Covering a molecule with small reduced density matrices: 10 electrons in 8 orbitals of Ni(CN)₃⁻

Ni(CN)₃⁻, trigonal planar at the metal. It lies in the xz plane. Bond lengths in Å: Ni–C2 1.84; C2–N3, C6–N7 1.17. We keep 10 electrons in 8 localized ROHF/6-31G orbitals of the triplet, and freeze the other 58. Filled in the mean field: 1 = dxz(Ni), 2 = σ(Ni–C2), 3 = π(C6–N7), 4 = πx(C2–N3). Half filled: 5 = dyz(Ni), 6 = d(Ni). Empty: 7 = πx*(C2–N3), 8 = π*(C6–N7).

H = Σ h_pq E_pq + ½ Σ (pq|rs)(E_pq E_rs − δ_qr E_ps), where E_pq = a_p†a_q + b_p†b_q, and a and b annihilate up and down electrons. Our bounds are for this finite model, defined by these rounded integrals, with h_pq = h_qp, (pq|rs) = (qp|rs) = (rs|pq) and all others zero. Repulsion integrals under 6 were replaced by their mean field. All energies are in millihartree.
h11 = −5004, h22 = −3659, h33 = −2250, h44 = −2657, h55 = −4940, h66 = −4855, h77 = −2508, h88 = −1995, h13 = 5, h14 = −3, h17 = 196, h18 = 108, h23 = 6, h24 = 12, h26 = 227, h27 = 16, h28 = −22, h34 = −3, h36 = 159, h38 = −232, h47 = −391, h68 = −185, h78 = −9
(11|11) = 996, (11|22) = 381, (11|33) = 215, (11|44) = 215, (11|55) = 935, (11|66) = 934, (11|77) = 249, (11|88) = 243, (22|22) = 619, (22|33) = 159, (22|44) = 379, (22|55) = 378, (22|66) = 363, (22|77) = 446, (22|88) = 171, (33|33) = 506, (33|44) = 123, (33|55) = 212, (33|66) = 219, (33|77) = 131, (33|88) = 513, (44|44) = 513, (44|55) = 213, (44|66) = 208, (44|77) = 513, (44|88) = 129, (55|55) = 1032, (55|66) = 913, (55|77) = 246, (55|88) = 238, (66|66) = 969, (66|77) = 241, (66|88) = 246, (77|77) = 547, (77|88) = 139, (88|88) = 549
(12|12) = 6, (15|15) = 39, (16|16) = 25, (17|17) = 10, (24|24) = 26, (26|26) = 12, (27|27) = 51, (38|38) = 154, (47|47) = 154, (56|56) = 44, (68|68) = 7
(11|13) = −7, (11|14) = −14, (11|17) = −76, (11|18) = −38, (11|26) = −70, (11|36) = −39, (11|38) = 49, (11|47) = 53, (11|68) = 53, (22|14) = 11, (22|17) = 7, (22|18) = −9, (22|26) = 18, (22|28) = 17, (22|36) = −12, (22|38) = 26, (22|47) = 119, (22|68) = 17, (33|17) = −6, (33|18) = 9, (33|24) = −6, (33|27) = −8, (33|28) = −8, (33|36) = 21, (33|38) = −43, (33|47) = 16, (33|68) = −18, (44|17) = 19, (44|26) = 20, (44|28) = 10, (44|38) = 15, (44|47) = −49, (44|68) = 8, (55|13) = −6, (55|14) = −13, (55|17) = −70, (55|18) = −35, (55|26) = −71, (55|36) = −38, (55|38) = 47, (55|47) = 50, (55|68) = 52, (66|13) = −6, (66|14) = −13, (66|17) = −71, (66|18) = −35, (66|26) = −74, (66|36) = −40, (66|38) = 47, (66|47) = 50, (66|68) = 55, (77|17) = 19, (77|26) = 23, (77|28) = 13, (77|36) = −6, (77|38) = 18, (77|47) = −12, (77|68) = 10, (88|17) = −8, (88|18) = 10, (88|24) = −6, (88|26) = −7, (88|27) = −9, (88|28) = −8, (88|36) = 18, (88|38) = −16, (88|47) = 18, (88|68) = −17
(12|24) = 7, (12|27) = 10, (14|47) = 10, (17|26) = 9, (24|27) = 35, (25|56) = −8, (26|47) = 6, (27|67) = 7, (36|38) = −14, (38|68) = 12

We want to raise a lower bound on the energy E of the lowest triplet by treating small clusters of orbitals exactly. Which clusters should they be, and how much does it matter that they agree where they overlap? The variational 2-RDM (two-electron reduced density matrix) lower bound, or bootstrap, is a semidefinite program. Its unknowns are the one- and two-body moments (expectation values), and it minimizes ⟨H⟩ under conditions that the true state meets. The moments that it finds, the minimizer, need not be those of any state. They can be taken real, and averaged over spin rotations and the changes of orbitals' signs that leave H unchanged. For an open shell, averaging over rotations makes the program smaller but the bound weaker. We start with the sum rules ⟨N⟩ = 10, ⟨E_pq N⟩ = 10⟨E_pq⟩ and ⟨S²⟩ = 2, and with ⟨O†O⟩ ≥ 0 for every O that removes two electrons (the P condition), adds two (Q) or moves one (G). At each step we try several further conditions, and keep the cheapest that gains at least two thirds as much as the best.

For orbital 1, say, α1 = a1†a1, β1 = b1†b1, α1′ = 1 − α1, n1 = E11, m1 = 2 − n1, q1 = n1 − 1, S1 is its spin, and z1, s1 and d1 project on zero, single and double occupation. A configuration lists the number of electrons in each orbital. The upper bound comes from a truncated configuration-interaction (CI) trial state, here CI with at most two singly occupied orbitals, at −20817.635. Its main configurations, with their weights rounded down, are 22221100 93.6%, 22021102 3.0%, 22201120 2.9%, 20221120 0.10%, 22001122 0.09%, 22021201 0.06%. We build several such states with the help of full CI, which is affordable here, and pick one with a small error. Full CI also guides the search, by showing how much is left to gain. Numbers are computed in floating point unless they are called proved. Proved bounds are rounded outwards. Unproved energies and gains can be off by 1 in their last digit, as we round them so that they add up. Working uses the printed numbers, an expectation value given without working uses the unrounded moments, and a 0 may be a small number rounded.

Step 1. P, Q and G give −20820.409, which leaves a gap of 2.774. We show a few of the moments, rounded, in units of 10⁻⁴. We mostly pick ones that differ a lot from the trial state's, or that a test below depends on.
moment | meaning | trial state | minimizer
m3n7 | holes in π(C6–N7) times electrons in πx*(C2–N3) | 41 | 620
n7n8 | electrons in πx*(C2–N3) times electrons in π*(C6–N7) | 41 | 629
q5n7 | excess electrons in dyz(Ni) times electrons in πx*(C2–N3) | 0 | 259
S3·S6 | spin correlation of π(C6–N7) and d(Ni) | 0 | −196
S6·S8 | spin correlation of d(Ni) and π*(C6–N7) | 0 | −85
E63 | an electron from π(C6–N7) to d(Ni) | −23 | −78
E71E62 | electrons from dxz(Ni) to πx*(C2–N3) and from σ(Ni–C2) to d(Ni) | 0 | −813
Against the trial state, the minimizer changes the terms of H that move no electrons by +7.11. Among the others, it saves most on moving two electrons from dxz(Ni) and σ(Ni–C2) to d(Ni) and πx*(C2–N3) (−1.46), then an electron from π(C6–N7) to d(Ni) (−1.27), then a pair from πx(C2–N3) to πx*(C2–N3) (−1.13).

Erdahl's T1 condition is ⟨O†O + OO†⟩ ≥ 0 for any sum O of products of three annihilators. The three-body terms cancel. T2 is like T1, but for products of a creator followed by two annihilators. The negative eigenvalues of the whole T1 matrix, over spin orbitals, add up to −3136 in those units, with most weight on products of the orbitals 348 (17%), 368 (15%), 457 (7%) and 468 (6%). Those of T2 add up to −13704, led by 3†36 (4%), 7†38 (4%), 6†38 (3%) and 3†34 (3%).

To find the numbered tests, we scan thousands of simple inequalities at the minimizer, and pick a few that it breaks, favouring short ones with a large estimated gain.

(1) An orbital that is empty or doubly occupied acts as a spin ½ (Anderson's pseudospin), which adding a pair flips. W = ¼[(n5 − 1)(n7 − 1) + (E57² + E75²)] is a product of the pseudospins of dyz(Ni) and πx*(C2–N3). It is ¼ or −¾ if neither is singly occupied, and otherwise 0. So W ≤ ¼(1 − s5).
⟨¼(1 − s5) − W⟩ = ⟨¼ + ¼ q5 − ¼ s5 − ¼ q5n7 − ½ E75²⟩ = 2500 + ¼(69) − ¼(9930) − ¼(259) − ½(0) = −30, which is impossible. The trial state gives 0.

(2) X = α6 + α8 − α3′ takes integer values, so X(X − 1) ≥ 0.
⟨½X(X − 1)⟩ = ⟨α3′ − α3′α6 − α3′α8 + α6α8⟩ = 347 − 258 − 337 + 152 = −96, which is impossible. The trial state gives 0.

We can ask that a few orbitals have a positive reduced density matrix, with only the electron numbers and spins that the other orbitals can complete. Its higher moments are new unknowns, shared with any other condition on those orbitals.
A condition's cost is its number of Lagrange multipliers: one for an equation or inequality, and r(r + 1)/2 for each spin block with r rows, which makes 6304 for P, Q and G. Its least eigenvalue is that of its matrix at the current minimizer, in the moments' units, with a row for each distinct product of operators. Its gain is the rise in the bound when we add it and solve again. A density matrix has a row for each allowed state. Higher moments are chosen to make the least eigenvalue as large as possible, even where kept conditions share them.
We rank the small sets of orbitals by an estimate of their gain, and try the leading ones and a few others. Once we have kept two sets of four orbitals, we rank only sets of three, and try a set of four only if a test points to it or it was a runner-up in the last step.
condition | cost | least eigenvalue | gain
density matrix of {5,7} | 15 | −28 | 0.062
density matrix of {3,4,5} | 104 | −13 | 0.092
density matrix of {3,4,6} | 104 | −9.9 | 0.383
density matrix of {3,6,8} | 104 | −7.7 | 0.451
density matrix of {4,5,7} | 104 | −13 | 0.204
density matrix of {3,4,5,7} | 879 | −3.5 | 0.324
density matrix of {4,5,6,7} | 879 | −3.5 | 0.396
We keep the density matrix of {3,6,8}, and the gap falls to 2.323.

T2′ extends T2 by letting each of its two squares add its own single annihilators, on any of the same orbitals, to O. Braces limit O to some orbitals. Doublet or quartet limits O to that spin. Three-positivity is ⟨O†O⟩ ≥ 0 for every O with terms of degree one and three, with the three-body moments as new unknowns.
How much of that density matrix was needed? Each of these follows from it, and is tried in its place.
condition | cost | least eigenvalue | gain | part of its gain
T1 on {3,6,8} | 37 | −97 | 0.405 | 90%
quartet T2 on {3,6,8} | 45 | −123 | 0.348 | 77%
density matrices of {3,6}, {3,8} and {6,8} | 45 | −31 | 0.353 | 78%
T2′ on {3,6,8} | 606 | −123 | 0.424 | 94%
T1 on {3,6,8} plus T2′ on {3,6,8} | 643 | – | 0.445 | 99%
three-positivity on {3,6,8} | 1094 | −92 | 0.450 | over 99%

Step 2.
moment | meaning | trial state | minimizer
z2 | σ(Ni–C2) empty | 11 | 17
m3n7 | holes in π(C6–N7) times electrons in πx*(C2–N3) | 41 | 446
n7n8 | electrons in πx*(C2–N3) times electrons in π*(C6–N7) | 41 | 445
S2·S6 | spin correlation of σ(Ni–C2) and d(Ni) | 0 | −33
E71E62 | electrons from dxz(Ni) to πx*(C2–N3) and from σ(Ni–C2) to d(Ni) | 0 | −801

(3) X = β2′ + α6 − α2′ takes integer values, so X(X − 1) ≥ 0.
⟨½X(X − 1)⟩ = ⟨α2′ − α2′β2′ − α2′α6 + β2′α6⟩ = 27 − 17 − 26 + 4 = −12, which is impossible. The trial state gives 0.2.

(4) The spin of σ(Ni–C2) can't pair fully with dxz(Ni) and d(Ni) at once. They have spin j ≤ 1, and its product with a spin ½ is at least −(j + 1)/2. So S2·(S1 + S6) ≥ −s2.
⟨s2 + S1·S2 + S2·S6⟩ = 19 + (−2) + (−33) = −16, which is impossible. The trial state gives 0.5.

An independent density matrix keeps its higher moments to itself, which matters only if it has two or more orbitals in common with another.
condition | cost | least eigenvalue | gain if independent | gain
density matrix of {2,6} | 15 | −3.2 | – | 0.046
density matrix of {1,2,6} | 104 | −0.82 | – | 0.078
density matrix of {2,4,7} | 104 | −0.86 | – | 0.229
density matrix of {3,4,6} | 104 | −6.8 | 0.229 | 0.236
density matrix of {3,6,7} | 104 | −6.2 | 0.201 | 0.207
density matrix of {4,5,7} | 104 | −8.4 | – | 0.095
density matrix of {2,3,4,6} | 879 | −1.9 | 0.381 | 0.386
density matrix of {3,4,6,7} | 879 | −3.1 | 0.300 | 0.301
We keep the density matrix of {2,3,4,6}, and the gap falls to 1.937.

Step 3.
moment | meaning | trial state | minimizer
d7 | πx*(C2–N3) doubly occupied | 319 | 329
m1 | holes in dxz(Ni) | 0 | 131
S1·S7 | spin correlation of dxz(Ni) and πx*(C2–N3) | 0 | −11
S4·S5 | spin correlation of πx(C2–N3) and dyz(Ni) | 0 | 77
E71E62 | electrons from dxz(Ni) to πx*(C2–N3) and from σ(Ni–C2) to d(Ni) | 0 | −809

The negative eigenvalues of T1 add up to −1119, led by 457 (14%), 358 (12%), 178 (10%) and 177 (8%). Those of T2 add up to −5688, led by 4†17 (5%), 5†47 (4%), 4†45 (4%) and 7†57 (3%).

(5) W = 2 S1·S7 + S4·S7 vanishes unless πx*(C2–N3) has an unpaired electron. If only orbital 1 has one too, W ≥ −3/2, and if only 4 has, W ≥ −¾. If both have, W is ¾ in the quartet and −¾ ± ½√3 in the doublets. So, rounding down, W ≥ −(13/8) s7.
⟨(13/8) s7 + 2 S1·S7 + S4·S7⟩ = (13/8)(4) + 2(−11) + (−1) = −16.5, which is impossible. The trial state gives 0.

condition | cost | least eigenvalue | gain if independent | gain
density matrix of {1,2,7} | 104 | −0.82 | – | 0.104
density matrix of {1,3,8} | 104 | −4.1 | 0.096 | 0.135
density matrix of {1,4,7} | 104 | −6.0 | – | 0.409
density matrix of {2,4,7} | 104 | −0.88 | 0.234 | 0.234
density matrix of {3,6,7} | 104 | −0.71 | 0.000 | 0.000
density matrix of {1,2,4,7} | 879 | −1.8 | 0.816 | 0.816
density matrix of {1,4,7,8} | 879 | −1.6 | – | 0.453
The last addition has cut the gain of the density matrix of {3,6,7} from 0.207 to 0.000. We keep the density matrix of {1,2,4,7}, and the gap falls to 1.121.

In one more step we solve with 5 conditions, but the one that we would keep narrows the gap by only 2%. We stop without it.

These three additions cost 1862. Leaving out each addition in turn would lose 0.146, 0.445 and 0.816. For comparison, P, Q and G would leave 1.300 with all of T1 at a cost of 15792, or 0.588 with all of T2′ at a cost of 164856.

For the member of the multiplet with Sz = S, which S₊ annihilates, instead of the average over rotations, P, Q and G alone would cost 18200 and leave an energy gap of 1.235.

For the conditions that we kept, the Lagrange multipliers write H as a constant plus terms with nonnegative expectation values (a sum-of-squares certificate, too long to print). Rounding them and the trial state, checking in exact arithmetic and rounding the result outwards proves −20818.757 ≤ E ≤ −20817.635.
Evaluating the certificate in the trial state shows where the remaining gap is, rounded so as to add up: 0.046 in P, 0.080 in Q, 0.824 in G, 0.014 in the density matrix of {3,6,8}, 0.056 in the density matrix of {2,3,4,6} and 0.101 in the density matrix of {1,2,4,7}. Full CI gives −20818.187, so 0.552 of the gap is the trial state's own error.